Adding strictly correlated electrons to 6 sites of a triangular lattice

A finite lattice model has any number of electrons, at most one per site. Along two unit vectors at 60°, the sites are A (1,0), B (0,2), C (4,0), D (5,0), E (3,1), F (4,1):

  A     C D
       E F
  B

The Coulomb pair energy 120/r is rounded to w = 120, 69, 45, 40, 35, 33, 30, 28 at squared distances r² = 1, 3, 7, 9, 12, 13, 16, 19. For 0 ≤ x ≤ 0.6 the mean occupations are ρ = A x, B x, C 0.6, D 0.9, E 0.4 + x, F 0.8. A plan is a mixture of configurations (lists of occupied sites) with these means, and V(x) is the least mean repulsion of any plan.

The pair energies are
   B  C   D   E   F
A 69 40  30  45  33
B    35  28  45  33
C       120 120 120
D            69 120
E               120

Lower bounds. For a potential u on the sites, let c be the least of repulsion minus summed u over the 64 configurations. Averaging over a plan gives V(x) ≥ c + Σ u_i ρ_i(x), a line of slope u_A + u_B + u_E. Each u below is optimal at the stated x, and a configuration that attains c is in brackets.
1. At x = 0, u = (63, 61, 240, 240, 189, 240) has c = 183 − 543 = −360 (ADF) and Σuρ = 627.6 + 313x, so V ≥ 267.6 + 313x.
2. At x = 0.6, u = (182, 175, 400, 339, 364, 393) has c = 628 − 1489 = −861 (ABCDF) and Σuρ = 1005.1 + 721x, so V ≥ 144.1 + 721x.
3. Lines 1 and 2 cross at x ≈ 0.30, where u = (108, 106, 360, 309, 319, 360) has c = 417 − 1096 = −679 (ADEF) and Σuρ = 909.7 + 533x, so V ≥ 230.7 + 533x.
4. Lines 1 and 3 cross at x ≈ 0.17, where u = (103, 96, 280, 270, 229, 280) has c = 463 − 933 = −470 (ACDF) and Σuρ = 726.6 + 428x, so V ≥ 256.6 + 428x.
5. Lines 2 and 3 cross at x ≈ 0.46, where u = (146, 141, 398, 337, 354, 393) has c = 478 − 1291 = −813 (ACEF) and Σuρ = 998.1 + 641x, so V ≥ 185.1 + 641x.
6. Lines 1 and 4 cross at x ≈ 0.10, where u = (70, 68, 247, 240, 196, 247) has c = 183 − 557 = −374 (ADF) and Σuρ = 640.2 + 334x, so V ≥ 266.2 + 334x.
7. Lines 3 and 4 cross at x ≈ 0.25, where u = (108, 101, 321, 270, 275, 321) has c = 463 − 1020 = −557 (ACDF) and Σuρ = 802.4 + 484x, so V ≥ 245.4 + 484x.
8. Lines 3 and 5 cross at x ≈ 0.42, where u = (118, 113, 370, 309, 326, 365) has c = 478 − 1179 = −701 (ACEF) and Σuρ = 922.5 + 557x, so V ≥ 221.5 + 557x.
9. Lines 2 and 5 cross at x ≈ 0.51, where u = (172, 167, 398, 337, 354, 393) has c = 628 − 1467 = −839 (ABCDF) and Σuρ = 998.1 + 693x, so V ≥ 159.1 + 693x.
10. Lines 4 and 6 cross at x ≈ 0.10, where u = (101, 96, 278, 268, 227, 278) has c = 193 − 657 = −464 (ACF) and Σuρ = 721.2 + 424x, so V ≥ 257.2 + 424x.
11. Lines 3 and 8 cross at x ≈ 0.38, where u = (110, 108, 362, 309, 321, 360) has c = 417 − 1100 = −683 (ADEF) and Σuρ = 911.7 + 539x, so V ≥ 228.7 + 539x.
12. Lines 2 and 9 cross at x ≈ 0.54, where u = (180, 175, 398, 337, 362, 393) has c = 628 − 1483 = −855 (ABCDF) and Σuρ = 1001.3 + 717x, so V ≥ 146.3 + 717x.

Upper bounds. At both ends, and wherever the highest line changes, a plan attains it:
x = 0: 0.3 CDF + 0.2 CDE + 0.2 DEF + 0.2 DF + 0.1 CF costs 0.3·360 + 0.2·309 + 0.2·309 + 0.2·120 + 0.1·120 = 267.6.
Lines 1 and 6, x = 1.4/21 = 1/15: 0.3 CDF + 4/15 DEF + 0.2 CDE + 0.1 CF + 1/15 ADF + 1/15 BDF costs 0.3·360 + (4/15)·309 + 0.2·309 + 0.1·120 + (1/15)·183 + (1/15)·181 = 4327/15.
Lines 6 and 10, x = 9/90 = 0.1: 0.3 CDF + 0.3 DEF + 0.2 CDE + 0.1 ADF + 0.1 BCF costs 0.3·360 + 0.3·309 + 0.2·309 + 0.1·183 + 0.1·188 = 299.6.
Lines 10 and 4, x = 0.6/4 = 0.15: 0.35 DEF + 0.2 CDE + 0.15 BCDF + 0.15 CDF + 0.1 ACF + 0.05 ADF costs 0.35·309 + 0.2·309 + 0.15·456 + 0.15·360 + 0.1·193 + 0.05·183 = 320.8.
Lines 4 and 7, x = 11.2/56 = 0.2: 0.4 DEF + 0.2 BCDF + 0.2 CDE + 0.1 ACDF + 0.1 ACF costs 0.4·309 + 0.2·456 + 0.2·309 + 0.1·463 + 0.1·193 = 342.2.
Lines 7 and 3, x = 14.7/49 = 0.3: 0.3 ADEF + 0.3 BCDF + 0.2 CDE + 0.1 CEF + 0.1 DEF costs 0.3·417 + 0.3·456 + 0.2·309 + 0.1·360 + 0.1·309 = 390.6.
Lines 3 and 11, x = 2/6 = 1/3: 1/3 ADEF + 4/15 BCDF + 0.2 CDE + 0.1 CEF + 1/15 BDEF + 1/30 CDEF costs (1/3)·417 + (4/15)·456 + 0.2·309 + 0.1·360 + (1/15)·415 + (1/30)·669 = 12251/30.
Lines 11 and 8, x = 7.2/18 = 0.4: 0.4 ADEF + 0.2 BCDE + 0.2 BCDF + 0.1 CDEF + 0.1 CEF costs 0.4·417 + 0.2·417 + 0.2·456 + 0.1·669 + 0.1·360 = 444.3.
Lines 8 and 5, x = 36.4/84 = 13/30: 0.4 ADEF + 0.2 BCDE + 1/6 BCDF + 2/15 CDEF + 1/15 BCEF + 1/30 ACEF costs 0.4·417 + 0.2·417 + (1/6)·456 + (2/15)·669 + (1/15)·473 + (1/30)·478 = 6943/15.
Lines 5 and 9, x = 26/52 = 0.5: 0.4 ADEF + 0.2 BCDE + 0.2 BCDEF + 0.1 ACEF + 0.1 BCDF costs 0.4·417 + 0.2·417 + 0.2·810 + 0.1·478 + 0.1·456 = 505.6.
Lines 9 and 12, x = 12.8/24 = 8/15: 0.4 ADEF + 7/30 BCDEF + 0.2 BCDE + 1/15 ABCDF + 1/15 ACEF + 1/30 BCEF costs 0.4·417 + (7/30)·810 + 0.2·417 + (1/15)·628 + (1/15)·478 + (1/30)·473 = 528.7.
Lines 12 and 2, x = 2.2/4 = 0.55: 0.35 ADEF + 0.25 BCDEF + 0.2 BCDE + 0.1 ACEF + 0.05 ABCDF + 0.05 ABDEF costs 0.35·417 + 0.25·810 + 0.2·417 + 0.1·478 + 0.05·628 + 0.05·592 = 540.65.
x = 0.6: 0.2 ABDEF + 0.2 ADEF + 0.2 BCDE + 0.2 BCDEF + 0.1 ACDEF + 0.1 ACEF costs 0.2·592 + 0.2·417 + 0.2·417 + 0.2·810 + 0.1·817 + 0.1·478 = 576.7.
Mixing neighbouring plans attains it in between, so V is exact throughout. Its greatest sag below its end-to-end chord is 31.55, and relative to that the largest gap was 94% with 2 lines, 26% with 3, 13% with 4, 8.3% with 5 or 6, 3.0% with 7, 2.1% with 8, 0.95% with 9 or 10 and 0.18% with 11.

At a kink two potentials are optimal, so their difference stops a combination of counts n from fluctuating:
x | slope | in every optimal plan
1/15 | 313 → 334 | n(ABCEF) = 2
0.1 | 334 → 424 | 31n(ACEF) + 28n(BD) = 90
0.15 | 424 → 428 | n(ACDEF) = 3
0.2 | 428 → 484 | 46n(E) + 41n(CF) + 5n(AB) = 87, and also n(ABE) = 1
0.3 | 484 → 533 | 44n(E) + 39n(CDF) + 5n(B) = 122, and also n(BE) = 1
1/3 | 533 → 539 | n(ABCE) = 2
0.4 | 539 → 557 | 8n(AC) + 5n(BEF) = 18
13/30 | 557 → 641 | n(ABCDEF) = 4
0.5 | 641 → 693 | n(AB) = 1
8/15 | 693 → 717 | n(ABE) = 2
0.55 | 717 → 721 | n(ACDE) = 3
For any bias b between 334 and 424, V(x) − bx is least at x = 0.1. Of the slope's overall rise of 408, the kinks where the total number is sharp carry 90 at x = 0.1 (three electrons) and 84 at x = 13/30 (four electrons).